Temple and Lehmann bounds for the Debye-screened Cornell potential for bottomonium in the p wave

In the continuum in three dimensions, H = −0.2∇² + V(r), in GeV and GeV⁻¹, for two quarks of mass 5, with V(r) = −0.5e^(−0.1r)/r + 2(1 − e^(−0.1r)). Bound the lowest level E with ℓ = 1, using N-term polynomials in r times r² e^(−1.25r) or in r² times r² e^(−0.3r²) as reduced radial functions. Errors are relative to the binding energy below V(∞) = 2.

Bounds are rounded outwards (lower ones down, upper ones up), and Temple's parameter ρ is rounded down. Errors and the gap come from the printed numbers.

Temple's bound, E ≥ ⟨H⟩ − σ²/(ρ − ⟨H⟩) with σ² = ⟨H²⟩ − ⟨H⟩², follows from (H − E)(H − ρ) ≥ 0. It needs a ρ above ⟨H⟩ and no higher than the rest of this sector's spectrum. Interval arithmetic shows V + 0.4/r² ≥ 0.9 + 0.0142272/sinh²(0.3r) − 1.0026072 sech²(0.3r). That Pöschl–Teller potential, a constant plus 0.2[α²s(s − 1)/sinh²(αr) − α²b(b + 1) sech²(αr)] with α = 0.3, s = 1.52 and b = 6.98, adds 0.2[−α²(b − s − 2n)²] to that constant for n nodes. It therefore has its second level at 0.9 + 0.2[−(0.3·3.46)²] ≈ 0.6845, so take ρ = 0.68. For reference, node counting gives 0.39296251 < E < 0.39296252. The tables give the N-term Ritz upper bound, that state's variance and Temple bound, and Lehmann's lower bound. Brackets give errors from the middle of the node count's interval.

For u = r² e^(−1.25r), Hu/u = 1/r + 1.6875 − 0.5e^(−0.1r)/r − 2e^(−0.1r). ⟨1/r⟩ = 5/8 = 0.625, ⟨e^(−0.1r)/r⟩ = 1953125/3655808 ≈ 0.53425262 and ⟨e^(−0.1r)⟩ = 9765625/11881376 ≈ 0.82192711, so ⟨H⟩ ≈ 0.401519. The square is 1/r² + 3.375/r + 2.84765625 − e^(−0.1r)/r² − 5.6875e^(−0.1r)/r − 6.75e^(−0.1r) + 0.25e^(−0.2r)/r² + 2e^(−0.2r)/r + 4e^(−0.2r), so ⟨H²⟩ ≈ 0.5208333 + 2.1093750 + 2.8476563 − 0.4630189 − 3.0385618 − 5.5480080 + 0.1033636 + 0.9187873 + 2.7223328 ≈ 0.172760 and σ² ≈ 0.011542. Temple subtracts 0.011542/0.27848 ≈ 0.04145.
With u normalized and ru added, the matrices of 1, H and H² are S ≈ [[1, 2], [2, 4.8]], H ≈ [[0.401519, 0.802778], [0.802778, 2.21447]] and G ≈ [[0.17276, 0.31483], [0.31483, 1.12318]]. From the unrounded entries, Ritz's equation is λ² − 1.16332λ + 0.305877 ≈ 0. Lehmann's bound, the best Temple bound in the span, is the root below ρ of det(G − ρH − λ(H − ρS)), here λ² − 2.50764λ + 0.824056 ≈ 0.
N | Ritz | its σ² | its Temple bound | Lehmann
1 | 0.4016 (0.54%) | 0.0115 | 0.360 (2.1%) | 0.360 (2.1%)
2 | 0.4016 (0.54%) | 0.0115 | 0.360 (2.1%) | 0.3889 (0.25%)
3 | 0.3940 (0.065%) | 0.000871 | 0.3909 (0.13%) | 0.39241 (0.034%)
4 | 0.393049 (0.0054%) | 0.000388 | 0.3916 (0.085%) | 0.39254 (0.026%)
6 | 0.392974 (0.00071%) | 0.0000231 | 0.392893 (0.0043%) | 0.392931 (0.0020%)
8 | 0.39296299 (0.000030%) | 3.48×10⁻⁶ | 0.392950 (0.00078%) | 0.3929586 (0.00024%)
At N = 8 (70 ms), the Ritz state's innermost 1% of probability carries 77% of σ², and its outermost 1% carries 5%. The node count's ρ = 0.702 would take Lehmann's bound to 0.3929602 (0.00014%).

For u = r² e^(−0.3r²), Hu/u = 2.6 − 0.072r² − 0.5e^(−0.1r)/r − 2e^(−0.1r). ⟨r²⟩ = 25/6 ≈ 4.16667, ⟨e^(−0.1r)/r⟩ ≈ 0.491748 and ⟨e^(−0.1r)⟩ ≈ 0.825080, so ⟨H⟩ ≈ 0.403966. The square is 6.76 − 0.3744r² + 0.005184r⁴ − 2.6e^(−0.1r)/r − 10.4e^(−0.1r) + 0.072r e^(−0.1r) + 0.288r²e^(−0.1r) + 0.25e^(−0.2r)/r² + 2e^(−0.2r)/r + 4e^(−0.2r), so ⟨H²⟩ ≈ 6.7600000 − 1.5600000 + 0.1260000 − 1.2785451 − 8.5808323 + 0.1130691 + 0.9524063 + 0.0752814 + 0.8331421 + 2.7335424 ≈ 0.1740639 and σ² ≈ 0.010875. Temple subtracts 0.010875/0.27603 ≈ 0.03940.
Adding r²u gives S ≈ [[1, 4.16667], [4.16667, 24.3056]], H ≈ [[0.403966, 1.6842], [1.6842, 12.296]] and G ≈ [[0.174064, 0.716192], [0.716192, 7.13838]]. From the unrounded entries, Ritz's equation is λ² − 1.16347λ + 0.306813 ≈ 0. Lehmann's is λ² − 1.46115λ + 0.400451 ≈ 0.
N | Ritz | its σ² | its Temple bound | Lehmann
1 | 0.404 (0.69%) | 0.0109 | 0.364 (1.8%) | 0.364 (1.8%)
2 | 0.404 (0.69%) | 0.0109 | 0.364 (1.8%) | 0.365 (1.7%)
3 | 0.3957 (0.17%) | 0.00572 | 0.375 (1.1%) | 0.381 (0.74%)
4 | 0.39515 (0.14%) | 0.00518 | 0.376 (1.1%) | 0.381 (0.74%)
6 | 0.39383 (0.054%) | 0.00332 | 0.382 (0.68%) | 0.3857 (0.45%)
8 | 0.39341 (0.028%) | 0.00238 | 0.3851 (0.49%) | 0.3874 (0.35%)
At N = 8 (1.7 s), the Ritz state's innermost 1% of probability carries 72% of σ², and its outermost 1% carries 3%.

With ρ = 0.68, the tables give at best 0.3929586 ≤ E ≤ 0.39296299, a gap of 0.00027%.